An exotic atom with one p̄, one K⁻, one π⁻ and two μ⁻ around a charge 5

One p̄, one K⁻, one π⁻ and two μ⁻, with masses rounded to 9, 14/3, 4/3 and 1, move in the continuum around a fixed point charge, with Coulomb forces alone: H = Σ (pᵢ²/(2mᵢ) − 5/rᵢ) + Σ 1/rᵢⱼ. The μ⁻ are spin-½ fermions. Bound the lowest energy E.

Final and intermediate bounds are rounded outwards (lower ones down, upper ones up). Gaps come from the printed bounds.

1. No repulsion. The 1s orbitals have exponents 45, 70/3, 20/3 and 5 and energies −225/2, −175/3, −50/3 and −25/2, so E ≥ −225/2 − 175/3 − 50/3 − 2·(25/2) = −212.5.

2. Pair projections. By Cauchy–Schwarz, 1/rᵢⱼ is at least 1/⟨rᵢⱼ⟩ times the projector on both being in 1s. For 1s exponents a and b, ⟨r⟩ = 3/(2a) + 3/(2b) − (3a² + 7ab + 3b²)/(2(a + b)³). With lengths in units of 1/5:
p̄K⁻: ⟨r⟩ = 3/18 + 3/(28/3) − (3·9² + 7·9·(14/3) + 3·(14/3)²)/(2·(41/3)³) ≤ 0.3702, and 5/0.3702 ≥ 13.506
p̄π⁻: ⟨r⟩ = 3/18 + 3/(8/3) − (3·9² + 7·9·(4/3) + 3·(4/3)²)/(2·(31/3)³) ≤ 1.142, and 5/1.142 ≥ 4.378
p̄μ⁻: ⟨r⟩ = 3/18 + 3/2 − (3·9² + 7·9 + 3·1²)/(2·10³) ≤ 1.513, and 5/1.513 ≥ 3.304
K⁻π⁻: ⟨r⟩ = 3/(28/3) + 3/(8/3) − (3·(14/3)² + 7·(14/3)·(4/3) + 3·(4/3)²)/(2·6³) ≤ 1.183, and 5/1.183 ≥ 4.226
K⁻μ⁻: ⟨r⟩ = 3/(28/3) + 3/2 − (3·(14/3)² + 7·(14/3) + 3·1²)/(2·(17/3)³) ≤ 1.544, and 5/1.544 ≥ 3.238
π⁻μ⁻: ⟨r⟩ = 3/(8/3) + 3/2 − (3·(4/3)² + 7·(4/3) + 3·1²)/(2·(7/3)³) ≤ 1.930, and 5/1.930 ≥ 2.590
μ⁻μ⁻: ⟨r⟩ = 35/16 ≤ 2.188, and 5/2.188 ≥ 2.285
Leaving 1s costs at least 84.37 for p̄, 43.75 for K⁻, 12.5 for π⁻ and 9.37 for μ⁻. The projectors commute, so it's enough to list the extra energy by how many of each species stay in 1s:
(1, 1, 1, 2): 13.506 + 4.378 + 2·3.304 + 4.226 + 2·3.238 + 2·2.590 + 2.285 = 42.659
(1, 1, 1, 1): 9.37 + 13.506 + 4.378 + 3.304 + 4.226 + 3.238 + 2.590 = 40.612
(1, 1, 1, 0): 2·9.37 + 13.506 + 4.378 + 4.226 = 40.85
(1, 1, 0, 2): 12.5 + 13.506 + 2·3.304 + 2·3.238 + 2.285 = 41.375
(1, 1, 0, 1): 12.5 + 9.37 + 13.506 + 3.304 + 3.238 = 41.918
(1, 1, 0, 0): 12.5 + 2·9.37 + 13.506 = 44.746
(1, 0, 1, 2): 43.75 + 4.378 + 2·3.304 + 2·2.590 + 2.285 = 62.201
(0, 1, 1, 2): 84.37 + 4.226 + 2·3.238 + 2·2.590 + 2.285 = 102.537
In all other cases the excitations alone cost more than the first row. The least is at (1, 1, 1, 1), so E ≥ −425/2 + 40.612 ≥ −171.89.

3. A trial state. The orbital e^(−ar) has ⟨p²⟩ = a² and ⟨1/r⟩ = a, and repels e^(−br) by ab(a² + 3ab + b²)/(a + b)³. Use e^(−44r) for p̄, e^(−20r) for K⁻, e^(−4r) for π⁻ and e^(−2r) for μ⁻, with opposite spins for the two μ⁻.
p̄: 44²/18 − 5·44 ≤ −112.44
K⁻: 20²/(28/3) − 5·20 ≤ −57.14
π⁻: 4²/(8/3) − 5·4 = −14
μ⁻: 2²/2 − 5·2 = −8
p̄K⁻: ⟨1/r⟩ = 44·20·(44² + 3·44·20 + 20²)/64³ ≤ 16.705
p̄π⁻: ⟨1/r⟩ = 44·4·(44² + 3·44·4 + 4²)/48³ ≤ 3.947
p̄μ⁻: ⟨1/r⟩ = 44·2·(44² + 3·44·2 + 2²)/46³ ≤ 1.993
K⁻π⁻: ⟨1/r⟩ = 20·4·(20² + 3·20·4 + 4²)/24³ ≤ 3.797
K⁻μ⁻: ⟨1/r⟩ = 20·2·(20² + 3·20·2 + 2²)/22³ ≤ 1.969
π⁻μ⁻: ⟨1/r⟩ = 4·2·(4² + 3·4·2 + 2²)/6³ ≤ 1.630
μ⁻μ⁻: ⟨1/r⟩ = 5·2/8 = 1.25
E ≤ −112.44 − 57.14 − 14 − 2·8 + 16.705 + 3.947 + 2·1.993 + 3.797 + 2·1.969 + 2·1.630 + 1.25 ≤ −162.69.

Result: −171.89 ≤ E ≤ −162.69. The gap is 18.5% of the trial energy's rise above step 1, 49.81. The trial orbitals correspond to charges of about 4.89 for p̄, 4.29 for K⁻, 3.00 for π⁻ and 2.00 for μ⁻. Step 2 is limited by the escape of one μ⁻ from 1s, which saves 2.047 against (1, 1, 1, 2).

Second case. One p̄, one K⁻, one π⁻ and two μ⁻, with masses rounded to 9, 14/3, 4/3 and 1, move in the continuum around a fixed point charge, with Coulomb forces alone: H = Σ (pᵢ²/(2mᵢ) − 12/rᵢ) + Σ 1/rᵢⱼ.

1. No repulsion. The 1s orbitals have exponents 108, 56, 16 and 12 and energies −648, −336, −96 and −72, so E ≥ −648 − 336 − 96 − 2·72 = −1224.

2. Pair projections. With lengths in units of 1/12:
p̄K⁻: ⟨r⟩ = 3/18 + 3/(28/3) − (3·9² + 7·9·(14/3) + 3·(14/3)²)/(2·(41/3)³) ≤ 0.3702, and 12/0.3702 ≥ 32.41
p̄π⁻: ⟨r⟩ = 3/18 + 3/(8/3) − (3·9² + 7·9·(4/3) + 3·(4/3)²)/(2·(31/3)³) ≤ 1.142, and 12/1.142 ≥ 10.50
p̄μ⁻: ⟨r⟩ = 3/18 + 3/2 − (3·9² + 7·9 + 3·1²)/(2·10³) ≤ 1.513, and 12/1.513 ≥ 7.93
K⁻π⁻: ⟨r⟩ = 3/(28/3) + 3/(8/3) − (3·(14/3)² + 7·(14/3)·(4/3) + 3·(4/3)²)/(2·6³) ≤ 1.183, and 12/1.183 ≥ 10.14
K⁻μ⁻: ⟨r⟩ = 3/(28/3) + 3/2 − (3·(14/3)² + 7·(14/3) + 3·1²)/(2·(17/3)³) ≤ 1.544, and 12/1.544 ≥ 7.77
π⁻μ⁻: ⟨r⟩ = 3/(8/3) + 3/2 − (3·(4/3)² + 7·(4/3) + 3·1²)/(2·(7/3)³) ≤ 1.930, and 12/1.930 ≥ 6.21
μ⁻μ⁻: ⟨r⟩ = 35/16 ≤ 2.188, and 12/2.188 ≥ 5.48
Leaving 1s costs at least 486 for p̄, 252 for K⁻, 72 for π⁻ and 54 for μ⁻.
(1, 1, 1, 2): 32.41 + 10.50 + 2·7.93 + 10.14 + 2·7.77 + 2·6.21 + 5.48 = 102.35
(1, 1, 1, 1): 54 + 32.41 + 10.50 + 7.93 + 10.14 + 7.77 + 6.21 = 128.96
(1, 1, 0, 2): 72 + 32.41 + 2·7.93 + 2·7.77 + 5.48 = 141.29
(1, 0, 1, 2): 252 + 10.50 + 2·7.93 + 2·6.21 + 5.48 = 296.26
(0, 1, 1, 2): 486 + 10.14 + 2·7.77 + 2·6.21 + 5.48 = 529.58
In all other cases the excitations alone cost more than the first row. The least is at (1, 1, 1, 2), so E ≥ −1224 + 102.35 ≥ −1121.7.

3. A trial state. Use e^(−107r) for p̄, e^(−53r) for K⁻, e^(−13r) for π⁻ and e^(−9r) for μ⁻, with opposite spins for the two μ⁻.
p̄: 107²/18 − 12·107 ≤ −647.9
K⁻: 53²/(28/3) − 12·53 ≤ −335.0
π⁻: 13²/(8/3) − 12·13 ≤ −92.6
μ⁻: 9²/2 − 12·9 = −67.5
p̄K⁻: ⟨1/r⟩ = 107·53·(107² + 3·107·53 + 53²)/160³ ≤ 43.30
p̄π⁻: ⟨1/r⟩ = 107·13·(107² + 3·107·13 + 13²)/120³ ≤ 12.72
p̄μ⁻: ⟨1/r⟩ = 107·9·(107² + 3·107·9 + 9²)/116³ ≤ 8.90
K⁻π⁻: ⟨1/r⟩ = 53·13·(53² + 3·53·13 + 13²)/66³ ≤ 12.10
K⁻μ⁻: ⟨1/r⟩ = 53·9·(53² + 3·53·9 + 9²)/62³ ≤ 8.65
π⁻μ⁻: ⟨1/r⟩ = 13·9·(13² + 3·13·9 + 9²)/22³ ≤ 6.61
μ⁻μ⁻: ⟨1/r⟩ = 5·9/8 ≤ 5.63
E ≤ −647.9 − 335.0 − 92.6 − 2·67.5 + 43.30 + 12.72 + 2·8.90 + 12.10 + 2·8.65 + 2·6.61 + 5.63 ≤ −1088.4.

Result: −1121.7 ≤ E ≤ −1088.4. The gap is 24.6% of the trial energy's rise above step 1, 135.6. The trial orbitals correspond to charges of about 11.9 for p̄, 11.4 for K⁻, 9.75 for π⁻ and 9.00 for μ⁻.

Third case. One p̄, one K⁻, one π⁻ and two μ⁻, with masses rounded to 9, 14/3, 4/3 and 1, move in the continuum around a fixed point charge, with Coulomb forces alone: H = Σ (pᵢ²/(2mᵢ) − 30/rᵢ) + Σ 1/rᵢⱼ.

1. No repulsion. The 1s orbitals have exponents 270, 140, 40 and 30 and energies −4050, −2100, −600 and −450, so E ≥ −4050 − 2100 − 600 − 2·450 = −7650.

2. Pair projections. With lengths in units of 1/30:
p̄K⁻: ⟨r⟩ = 3/18 + 3/(28/3) − (3·9² + 7·9·(14/3) + 3·(14/3)²)/(2·(41/3)³) ≤ 0.3702, and 30/0.3702 ≥ 81.03
p̄π⁻: ⟨r⟩ = 3/18 + 3/(8/3) − (3·9² + 7·9·(4/3) + 3·(4/3)²)/(2·(31/3)³) ≤ 1.142, and 30/1.142 ≥ 26.26
p̄μ⁻: ⟨r⟩ = 3/18 + 3/2 − (3·9² + 7·9 + 3·1²)/(2·10³) ≤ 1.513, and 30/1.513 ≥ 19.82
K⁻π⁻: ⟨r⟩ = 3/(28/3) + 3/(8/3) − (3·(14/3)² + 7·(14/3)·(4/3) + 3·(4/3)²)/(2·6³) ≤ 1.183, and 30/1.183 ≥ 25.35
K⁻μ⁻: ⟨r⟩ = 3/(28/3) + 3/2 − (3·(14/3)² + 7·(14/3) + 3·1²)/(2·(17/3)³) ≤ 1.544, and 30/1.544 ≥ 19.43
π⁻μ⁻: ⟨r⟩ = 3/(8/3) + 3/2 − (3·(4/3)² + 7·(4/3) + 3·1²)/(2·(7/3)³) ≤ 1.930, and 30/1.930 ≥ 15.54
μ⁻μ⁻: ⟨r⟩ = 35/16 ≤ 2.188, and 30/2.188 ≥ 13.71
Leaving 1s costs at least 3037.5 for p̄, 1575 for K⁻, 450 for π⁻ and 337.5 for μ⁻.
(1, 1, 1, 2): 81.03 + 26.26 + 2·19.82 + 25.35 + 2·19.43 + 2·15.54 + 13.71 = 255.93
(1, 1, 1, 1): 337.5 + 81.03 + 26.26 + 19.82 + 25.35 + 19.43 + 15.54 = 524.93
(1, 1, 0, 2): 450 + 81.03 + 2·19.82 + 2·19.43 + 13.71 = 623.24
(1, 0, 1, 2): 1575 + 26.26 + 2·19.82 + 2·15.54 + 13.71 = 1685.69
(0, 1, 1, 2): 3037.5 + 25.35 + 2·19.43 + 2·15.54 + 13.71 = 3146.5
In all other cases the excitations alone cost more than the first row. The least is at (1, 1, 1, 2), so E ≥ −7650 + 255.93 ≥ −7394.1.

3. A trial state. Use e^(−270r) for p̄, e^(−137r) for K⁻, e^(−37r) for π⁻ and e^(−27r) for μ⁻, with opposite spins for the two μ⁻.
p̄: 270²/18 − 30·270 = −4050
K⁻: 137²/(28/3) − 30·137 ≤ −2099.0
π⁻: 37²/(8/3) − 30·37 ≤ −596.6
μ⁻: 27²/2 − 30·27 = −445.5
p̄K⁻: ⟨1/r⟩ = 270·137·(270² + 3·270·137 + 137²)/407³ ≤ 111.18
p̄π⁻: ⟨1/r⟩ = 270·37·(270² + 3·270·37 + 37²)/307³ ≤ 35.99
p̄μ⁻: ⟨1/r⟩ = 270·27·(270² + 3·270·27 + 27²)/297³ ≤ 26.58
K⁻π⁻: ⟨1/r⟩ = 137·37·(137² + 3·137·37 + 37²)/174³ ≤ 34.01
K⁻μ⁻: ⟨1/r⟩ = 137·27·(137² + 3·137·27 + 27²)/164³ ≤ 25.66
π⁻μ⁻: ⟨1/r⟩ = 37·27·(37² + 3·37·27 + 27²)/64³ ≤ 19.42
μ⁻μ⁻: ⟨1/r⟩ = 5·27/8 ≤ 16.88
E ≤ −4050 − 2099.0 − 596.6 − 2·445.5 + 111.18 + 35.99 + 2·26.58 + 34.01 + 2·25.66 + 2·19.42 + 16.88 ≤ −7295.2.

Result: −7394.1 ≤ E ≤ −7295.2. The gap is 27.9% of the trial energy's rise above step 1, 354.8. The trial orbitals correspond to charges of about 30.0 for p̄, 29.4 for K⁻, 27.8 for π⁻ and 27.0 for μ⁻. Each particle outside 1s adds at least 269 in step 2, where (1, 1, 1, 1) is the cheapest of all cases, so their mean number in the ground state is at most 98.9/269 ≤ 0.37.